Frustrating spins 1 and 5/2 on an offset stack of two triangles

Sites 1, 3, 4, 6 have spin s = 5/2; sites 2, 5 have spin s = 1. H = Σ J Sᵢ·Sⱼ over 9 bonds:
J = 1 on 1–3, 2–3, 2–4, 3–5, 4–5, 4–6
J = x on 1–2, 3–4, 5–6
As x rises from 0, bound the first point x* at which the ground state's total spin changes.

Bounds are rounded outwards (lower ones down, upper ones up), and the intercepts and slopes of the states' lines are rounded up. Percentages come from the printed bounds.

Write H = A + xB. For x ≤ 0, Lieb–Mattis applies to the sublattices {1,2,5,6} and {3,4}, of spins 2×5/2 + 2×1 = 7 and 2×5/2 = 5, so S = 2. Let E be the lowest energy with S = 2, and F that of the other 12 sectors. Certified diagonalization (<0.1 s) gives, at x = 0:
S | multiplets | energy ≥ | slope ⟨B⟩ ≤
0 | 42 | −24.118 | 5.902
1 | 117 | −25.576 | 7.878
2 | 171 | −26.953 | 9.977
3 | 198 | −25.014 | 10.136
4 | 198 | −22.461 | 10.217
5 | 175 | −19.293 | 10.246
The 7 sectors left out have energy ≥ −15.498.

Split B into solvable pieces:
  S₁·S₂ ≥ −1×(5/2 + 1) = −3.5; likewise S₅·S₆
  S₃·S₄ ≥ −(5/2)×(5/2 + 1) = −8.75
So B ≥ −2×3.5 − 8.75 = −15.75. By Weyl, F ≥ −25.576 − 15.75x while E's state at x = 0 gives E ≤ −26.952 + 9.977x, so x* ≥ 1.376/25.727 ≥ 0.0534.

E and F are concave, so they lie above their chords and below their states' lines ⟨A⟩ + x⟨B⟩. The spin holds while one of E's lines is under F's chords, and has changed once one of F's lines is under E's chords. A coarse scan first finds the spin changed at x = 0.5, so start there.
x = 0.5: E ≥ −23.094 with line −23.932 + 1.679x, and F ≥ −23.526 (S = 0) with line −20.288 − 6.475x.
  −26.952 + 9.977x minus F's chord is −1.376 at 0 and 1.5625 at 0.5, so x* ≥ 0.5×1.376/2.9385 ≥ 0.23.
  −20.288 − 6.475x minus E's chord is 6.665 at 0 and −0.4315 at 0.5, so x* ≤ 0.5×6.665/7.0965 ≤ 0.47.
x = 0.4: E ≥ −23.489 with line −25.817 + 5.823x, and F ≥ −23.4 (S = 1) with line −23.894 + 1.238x.
  [0, 0.4] is safe: at worst, at 0.4, −23.487 < −23.400.
  −25.817 + 5.823x minus F's chord is −0.0878 at 0.4 and 0.6205 at 0.5, so x* ≥ 0.4 + 0.1×0.0878/0.7083 ≥ 0.412.
  −23.894 + 1.238x minus E's chord is 0.0902 at 0.4 and −0.181 at 0.5, so x* ≤ 0.4 + 0.1×0.0902/0.2712 ≤ 0.434.
x = 0.44: E ≥ −23.2817 with line −25.2432 + 4.4582x, and F ≥ −23.379 (S = 1) with line −23.2635 − 0.2622x.
  −25.817 + 5.823x minus F's chord is −0.0878 at 0.4 and 0.12412 at 0.44, so x* ≥ 0.4 + 0.04×0.0878/0.21192 ≥ 0.4165.
  −23.2635 − 0.2622x minus E's chord is 0.12062 at 0.4 and −0.097168 at 0.44, so x* ≤ 0.4 + 0.04×0.12062/0.217788 ≤ 0.4222.
x = 0.42: E ≥ −23.3783 with line −25.5568 + 5.1873x, and F ≥ −23.3816 (S = 1) with line −23.5979 + 0.5152x.
  −25.5568 + 5.1873x minus F's chord is −0.08188 at 0.4 and 0.003466 at 0.42, so x* ≥ 0.4 + 0.02×0.08188/0.085346 ≥ 0.4191.
  −23.5979 + 0.5152x minus E's chord is 0.09718 at 0.4 and −0.003216 at 0.42, so x* ≤ 0.4 + 0.02×0.09718/0.100396 ≤ 0.4194.

So 0.4191 ≤ x* ≤ 0.4194. The width is 0.072% of the lower end, and Weyl's bound reached 13% of that end. To first order in x, S = 1 would cross at (−25.576 + 26.953)/(9.977 − 7.878) ≈ 0.656. Classical spins start to cant near 0.313. Further diagonalization finds a ground state with S = 1 at x = 0.421; S = 0 at x = 0.5, 1, 1.5, 2, 3, 5 and 10.